The best order of 6 unequal ions in a linear harmonic trap

6 classical particles move on the x axis: 3 of kind A (charge q = 1, trap energy 1.5x²) and 3 of kind B (charge q = 3, trap energy x²). A pair at distance r adds qq′/r. Find the order in the ground state, and enclose its energy E₀.

Bounds, including the cost of other orders, are rounded outwards (lower ones down, upper ones up), and the closest rival's energy down and its slack up. Percentages come from the printed bounds.

Clusters first. Write each trap energy as kx²/2. The k total 15, so Lagrange's identity bounds the trap energy below by Σ_pairs kk′r²/30, and each pair can be minimized alone.
pair | number | energy | best r | minimum
AA | 3 | (3/10)r² + 1/r | 1.186 | 1.2651
AB | 9 | (1/5)r² + 3/r | 1.957 | 2.2989
BB | 3 | (2/15)r² + 9/r | 3.232 | 4.1774
So E₀ ≥ 37.01. The sum of a triple's three such pair energies has the minimum (certified as below) AAA 4.235 (×1), AAB 6.187 (×9), BAB 8.856 (×9), BBB 13.983 (×1). Each pair lies in 4 triples, and dividing the total by 4 gives E₀ ≥ 38.40. The 15 clusters of 4, divided by 6, give 40.19. The 6 clusters of 5, divided by 4, give 42.27.

In a fixed order each pair energy is convex in x′ − x, so it lies above its tangent at trial positions, a constant force qq′/r². The particles then decouple. With G the net force on one from the others, minimizing kx²/2 − Gx gives E ≥ E_trial − Σ (kx − G)²/(2k) for that whole order. Take BAAABB at −2.21, −0.93, −0.35, 0.21, 1.15, 2.67. For each later particle, a row gives the distance, the pair energy and the force on that particle.
B₁ | 1.28, 2.34375, 1.831 | 1.86, 1.6129, 0.867 | 2.42, 1.23967, 0.512 | 3.36, 2.67857, 0.797 | 4.88, 1.84426, 0.378
A₂ | 0.58, 1.72414, 2.973 | 1.14, 0.87719, 0.769 | 2.08, 1.44231, 0.693 | 3.6, 0.83333, 0.231
A₃ | 0.56, 1.78571, 3.189 | 1.5, 2, 1.333 | 3.02, 0.99338, 0.329
A₄ | 0.94, 3.19149, 3.395 | 2.46, 1.21951, 0.496
B₅ | 1.52, 5.92105, 3.895
particle | G | kx | slack
B₁ | −4.385 | −4.42 | 0.00031
A₂ | −2.835 | −2.79 | 0.00034
A₃ | −1.011 | −1.05 | 0.00025
A₄ | 0.579 | 0.63 | 0.00043
B₅ | 2.323 | 2.3 | 0.00013
B₆ | 5.329 | 5.34 | 3.0×10⁻⁵
The rows' pair energies sum to 9.71915 + 4.87697 + 4.77909 + 4.411 + 5.92105, and the trap adds 14.88275. The minimum for BAAABB is therefore in [44.5885, 44.5901].

trial for BAAABB | lower | upper | gap/E₀
equal spacing 1 from −2.4, matched to the equilibrium | 19 | 49 | 67%
equilibrium rounded to 0.1 | 43.5 | 44.7 | 2.7%
equilibrium rounded to 0.01 | 44.5885 | 44.5901 | 0.0036%
equilibrium rounded to 0.001 | 44.589835 | 44.589847 | 2.7×10⁻⁵%
Measured from the final upper bound, the cluster bounds leave 17%, 14%, 9.9% and 5.2%.

The closest rival, BAABAB, taken at −2.31, −1.04, −0.46, 0.36, 1.17, 2.45, has the unbalanced forces −0.024, 0.026, 0.037, −0.098, 0.06, −0.011, so it can't go below its energy less its slack, 46.404 − 0.004 = 46.4. Certifying all 10 orders (up to reflection) at their equilibria, in interval arithmetic, took 0.02 s.
rank | order | spacings | E, at least
1 | BAAABB | 1.27, 0.58, 0.56, 0.94, 1.52 | 44.589845
2 | BAABAB | 1.27, 0.58, 0.82, 0.81, 1.28 | 46.40
3 | ABAABB | 0.79, 0.90, 0.56, 0.95, 1.51 | 49.39
4 | ABABAB | 0.77, 0.91, 0.83, 0.80, 1.27 | 51.51
5 | AABABB | 0.58, 0.75, 0.83, 0.96, 1.49 | 51.52
6 | ABBAAB | 0.75, 1.19, 0.80, 0.57, 1.27 | 51.93
7 | AAABBB | 0.59, 0.53, 0.78, 1.25, 1.47 | 51.99
8 | AABBAB | 0.57, 0.73, 1.14, 0.78, 1.26 | 54.03
9 | ABABBA | 0.76, 0.91, 0.81, 1.17, 0.74 | 57.27
10 | AABBBA | 0.56, 0.71, 1.13, 1.16, 0.72 | 60.01
The first equilibrium's energy is at most 44.589846. So 44.589845 ≤ E₀ ≤ 44.589846, and the ground state is BAAABB. Any inequivalent order costs at least 1.8 more, about 4.0% of E₀.